Heat-bath dynamics of the paths of a 3-state Markov chain

A doubly infinite sequence of the letters a, b, c is a stationary Markov chain, whose transition matrix is [[3,1,1], [2,2,1], [2,3,0]]/5. At rate 1 each site is redrawn given all the others. Bound the generator's gap Δ in equilibrium.

All bounds are rounded outwards (lower ones down, upper ones up). The percentage width comes from the printed bounds, as does the percentage after “at least”, which is rounded down.

Minus the generator is H = Σhᵢ, with projectors hᵢ = 1 − (conditional average over site i). In each context, with a dot for that site, the odds of a:b:c are
9:2:2 in a·a
3:2:3 in a·b
3:1:0 in a·c
3:2:1 in b·a
2:4:3 in b·b
1:1:0 in b·c c·a
1:3:0 in c·b
2:3:0 in c·c
The moves connect all fillings of 2 or more sites, so only constants are invariant.

Path coupling gives Δ ≥ κ if a one-site difference between two copies always heals faster, by κ, than it spreads. The same update rule extends to forbidden configurations, so the copies may pass through those. The difference heals at rate 1, and spreads at the total variation by which it shifts a neighbour's law. When the site beyond is a, b, c, that is:
difference | left | right | worst total
a/b | 33/104, 5/18, 1/4 | 5/26, 7/36, 1/4 | 59/104
a/c | 2/13, 1/6, 1/10 | 9/26, 1/2, 7/20 | 2/3
b/c | 3/8, 1/3, 3/20 | 1/6, 1/3, 1/10 | 17/24
So κ = 1 − 17/24 = 7/24.

H² is H plus anticommutators, and only nearby ones can be negative. They obey {hᵢ,hⱼ} ≥ −c(hᵢ + hⱼ), with c the largest canonical correlation below 1 between the two sites, given the rest. The leading cases, one for each nonzero value:
context | joint weights | c²
a··a | [[27,6,6], [6,4,2], [6,6,0]] | 21632x² − 2568x + 25 = 0, x = 0.108
a··b | [[9,6,9], [2,4,3], [2,6,0]] | 119808x² − 21920x + 225 = 0, x = 0.172
a··c | [[9,3,0], [2,2,0], [2,3,0]] | 0.101
b··a | [[9,2,2], [6,4,2], [3,3,0]] | 16848x² − 1776x + 25 = 0, x = 0.0887
b··b | [[3,2,3], [2,4,3], [1,3,0]] | 10368x² − 1664x + 25 = 0, x = 0.144
b··c | [[6,2,0], [4,4,0], [2,3,0]] | 31/360
c··a | [[9,2,2], [9,6,3], [0,0,0]] | 3/65
c··b | [[6,4,6], [6,12,9], [0,0,0]] | 2/45
c··c | [[3,1,0], [3,3,0], [0,0,0]] | 6²/(4·6·6·4) = 1/16
So c ≤ 0.415: H² ≥ (1 − 2c)H gives Δ ≥ 0.17.

The transfer matrix on a, b, c is [[3,1,1], [2,2,1], [2,3,0]]/5. From (5x + 1)(5x − 1)(x − 1) = 0 its top eigenvalue is 1, with left vector (3, 2, 1) and right (1, 1, 1). So P(aa) = 3/10, P(ab) = 1/10, P(ac) = 1/10, P(ba) = 2/15, P(bb) = 2/15, P(bc) = 1/15, P(ca) = 1/15, P(cb) = 1/10.

Upper bounds. A test function Σₓe^(ikx)uₓ gives Δ ≤ f/S, its Dirichlet form over its variance, per site. Below, [w] is 1 where the string w occurs and 0 elsewhere. For u = [a] − [b] at k = 0, f sums probability × rate × |change|² over one direction of each move that contributes: a(b→a)a 1/25 × 9/13 × 4; a(b→a)b 1/25 × 3/8 × 4; a(b→a)c 1/50 × 3/4 × 4; a(c→a)a 1/25 × 9/13 × 1; a(c→a)b 3/50 × 3/8 × 1; a(c→b)a 1/25 × 2/13 × 1; a(c→b)b 3/50 × 1/4 × 1; b(b→a)a 4/75 × 1/2 × 4; b(b→a)b 4/75 × 2/9 × 4; b(b→a)c 2/75 × 1/2 × 4; b(c→a)a 2/75 × 1/2 × 1; b(c→a)b 1/25 × 2/9 × 1; b(c→b)a 2/75 × 1/3 × 1; b(c→b)b 1/25 × 4/9 × 1; c(b→a)a 1/25 × 1/2 × 4; c(b→a)b 1/25 × 1/4 × 4; c(b→a)c 1/50 × 2/5 × 4. S is the Fourier sum of the covariances at all distances. The best few distinct bounds from each length of string, with k the best multiple of π/2 or π/3 for each u:
u | mean | covariance at distance 0, 1, … | k | S | f | Δ ≤
[a] | 1/2 | 1/4, 1/20, 1/100 | 0 | 3/8 | 0.220 | 0.587
[c] | 1/6 | 5/36, −1/36, 1/180 | π | 5/24 | 0.12024 | 0.578
[a] − [b] | 1/6 | 29/36, 31/180, 29/900 | 0 | 133/108 | 0.710 | 0.577
[b] − [c] | 1/6 | 17/36, −11/180, 17/900 | π | 23/36 | 0.411 | 0.644
[aa] | 3/10 | 21/100, 9/100, 9/500 | 0 | 87/200 | 1737/5200 | 579/754
[cb] | 1/10 | 9/100, −1/100, 1/500 | π | 23/200 | 613/6000 | 613/690
[aaa] | 9/50 | 369/2500, 189/2500, 81/2500 | 0 | 1899/5000 | 0.362 | 0.954
[aac] | 3/50 | 141/2500, −9/2500, −9/2500 | π | 36/625 | 0.0742 | 1.29
Optimizing u on 2, 3, 4, 5, 6 sites (5, 14, 38, 104, 284 parameters, 0.6 s) gives Δ ≤ 0.5575, 0.54866, 0.54857, 0.54856, 0.54856 at k = π.

Lower bounds. Let εₘ be the least nonzero level of m consecutive terms with the worst fixed boundary. Terms more than 1 apart commute, so their products are ≥ 0, and ‖h‖ ≤ 1. Squaring the block and adding its translates, as Knabe did, then gives Δ ≥ (mεₘ − 1)/(m − 1). Gosset and Mozgunov's weights j(m + 1 − j) on the terms give (35/32)(ε₅ − 1/7) at m = 5. A semidefinite program also finds a γ for which H² − γH splits into positive m-term pieces and positive distant products, so Δ ≥ γ.
m | largest matrix | εₘ ≥ | that boundary | Knabe | Gosset–Mozgunov | unknowns in the program | γ | seconds
2 | 8 | 0.5852 | a…b | 0.1704 | 0.1704 | 17 | 0.420 | 0.05
3 | 22 | 0.5820 | a…b | 0.373 | 0.391 | 178 | 0.5441 | 0.08
4 | 60 | 0.5634 | a…b | 0.417 | 0.432 | 1470 | 0.54839 | 2
5 | 164 | 0.5623 | a…b | 0.452 | 0.458 | – | not run | 0.07

So 0.54839 ≤ Δ ≤ 0.54856, a width of 0.031% of the upper bound. The level ε₅ exceeds Δ by at least 2.5%.